The curvature of the energy in N for hard-core bosons on a square antiprism

The bonds ⟨ij⟩ are 1–2, 1–3, 1–7, 1–8, 2–3, 2–4, 2–8, 3–4, 3–5, 4–5, 4–6, 5–6, 5–7, 6–7, 6–8, 7–8. N bosons, at most one to a site, have H = Σ [V nᵢnⱼ − t(bᵢ†bⱼ + bⱼ†bᵢ)]. With E(N) the lowest eigenvalue, is G = E(N + 1) + E(N − 1) − 2E(N) positive?
  N = 3; t = 1; V = 8

Bounds are rounded outwards (lower ones down, upper ones up). Percentages come from the rounded numbers as printed.

Take N = 2. No off-diagonal element is positive, so by Perron–Frobenius some ground state is nonnegative and has every symmetry. Up to the site permutations (1 2 3 4 5 6 7 8) and (1 3)(4 8)(5 7), the amplitudes (with their weights) are ψ₁ on 11000000 (8), ψ₂ on 10100000 (8), ψ₃ on 10010000 (8), ψ₄ on 10001000 (4). The weight w counts the configurations that share an amplitude. H is symmetric for the squared norm Σ wψ², and ⟨H⟩ = Σ wψ(Hψ)/Σ wψ². On the amplitudes, H acts as
  (Hψ)₁ = 6ψ₁ − 2ψ₂ − 2ψ₃
  (Hψ)₂ = −2ψ₁ + 8ψ₂ − 2ψ₃ − 2ψ₄
  (Hψ)₃ = −2ψ₁ − 2ψ₂ − 2ψ₃ − 2ψ₄
  (Hψ)₄ = −4ψ₂ − 4ψ₃
For any positive ψ, the lowest level is a weighted average of the entry-by-entry ratios Hψ/ψ, as the overlap of ψ with that nonnegative ground state shows. So the least ratio is a lower bound (Barta), while ⟨H⟩ is an upper bound. ψ = (7, 10, 29, 30) gives Hψ = (−36, −52, −152, −156), with ratios of about −5.14, −5.2, −5.24, −5.2. The least gives E(2) ≥ −152/29 ≥ −5.2414, and ⟨H⟩ = (−2016 − 4160 − 35264 − 18720)/(392 + 800 + 6728 + 3600) = −47/9 ≤ −5.2222.

Take N = 3. The amplitudes (with their weights) are ψ₁ on 11100000 (8), ψ₂ on 11010000 (16), ψ₃ on 11001000 (16), ψ₄ on 10101000 (8), ψ₅ on 10100100 (8). Now
  (Hψ)₁ = 24ψ₁ − 4ψ₂ − 2ψ₃
  (Hψ)₂ = −2ψ₁ + 15ψ₂ − 3ψ₃ − ψ₄ − ψ₅
  (Hψ)₃ = −ψ₁ − 3ψ₂ + 5ψ₃ − ψ₄ − 2ψ₅
  (Hψ)₄ = −2ψ₂ − 2ψ₃ + 14ψ₄ − 2ψ₅
  (Hψ)₅ = −2ψ₂ − 4ψ₃ − 2ψ₄ + 6ψ₅
ψ = (5, 11, 31, 12, 35) gives Hψ = (14, 15, 35, 14, 40), with ratios of about 2.8, 1.36, 1.13, 1.17, 1.14. The least gives E(3) ≥ 35/31 ≥ 1.1290, and ⟨H⟩ = (560 + 2640 + 17360 + 1344 + 11200)/(200 + 1936 + 15376 + 1152 + 9800) = 2069/1779 ≤ 1.1631.

Take N = 4. The amplitudes (with their weights) are ψ₁ on 11110000 (8), ψ₂ on 11101000 (16), ψ₃ on 11100100 (8), ψ₄ on 11011000 (8), ψ₅ on 11010100 (16), ψ₆ on 11010010 (8), ψ₇ on 11001100 (4), ψ₈ on 10101010 (2). Now
  (Hψ)₁ = 40ψ₁ − 2ψ₂ − 2ψ₃ − 2ψ₄
  (Hψ)₂ = −ψ₁ + 30ψ₂ − ψ₃ − ψ₄ − 2ψ₅ − ψ₆
  (Hψ)₃ = −2ψ₁ − 2ψ₂ + 24ψ₃ − 2ψ₅ − 2ψ₆ − 2ψ₇
  (Hψ)₄ = −2ψ₁ − 2ψ₂ + 24ψ₄ − 2ψ₅ − 2ψ₆ − 2ψ₇
  (Hψ)₅ = −2ψ₂ − ψ₃ − ψ₄ + 22ψ₅ − 2ψ₆ − ψ₇ − ψ₈
  (Hψ)₆ = −2ψ₂ − 2ψ₃ − 2ψ₄ − 4ψ₅ + 24ψ₆
  (Hψ)₇ = −4ψ₃ − 4ψ₄ − 4ψ₅ + 16ψ₇
  (Hψ)₈ = −8ψ₅ + 32ψ₈
ψ = (2, 2, 7, 7, 6, 5, 24, 3) gives Hψ = (48, 27, 90, 90, 77, 64, 304, 48), with ratios of about 24, 13.5, 12.86, 12.86, 12.83, 12.8, 12.67, 16. The least gives E(4) ≥ 38/3 ≥ 12.6666, and ⟨H⟩ = (768 + 864 + 5040 + 5040 + 7392 + 2560 + 29184 + 288)/(32 + 64 + 392 + 392 + 576 + 200 + 2304 + 18) = 1504/117 ≤ 12.8548.

Hence G ≥ 12.6666 − 5.2414 − 2·1.1631 = 5.099 and G ≤ 12.8548 − 5.2222 − 2·1.129 = 5.3746, a range of 5.2% of the uncertified numerical value 5.264. So G > 0, and at any chemical potential μ strictly between 6.4045 and 11.5035, E − μN is lower at N = 3 than at 2 or 4.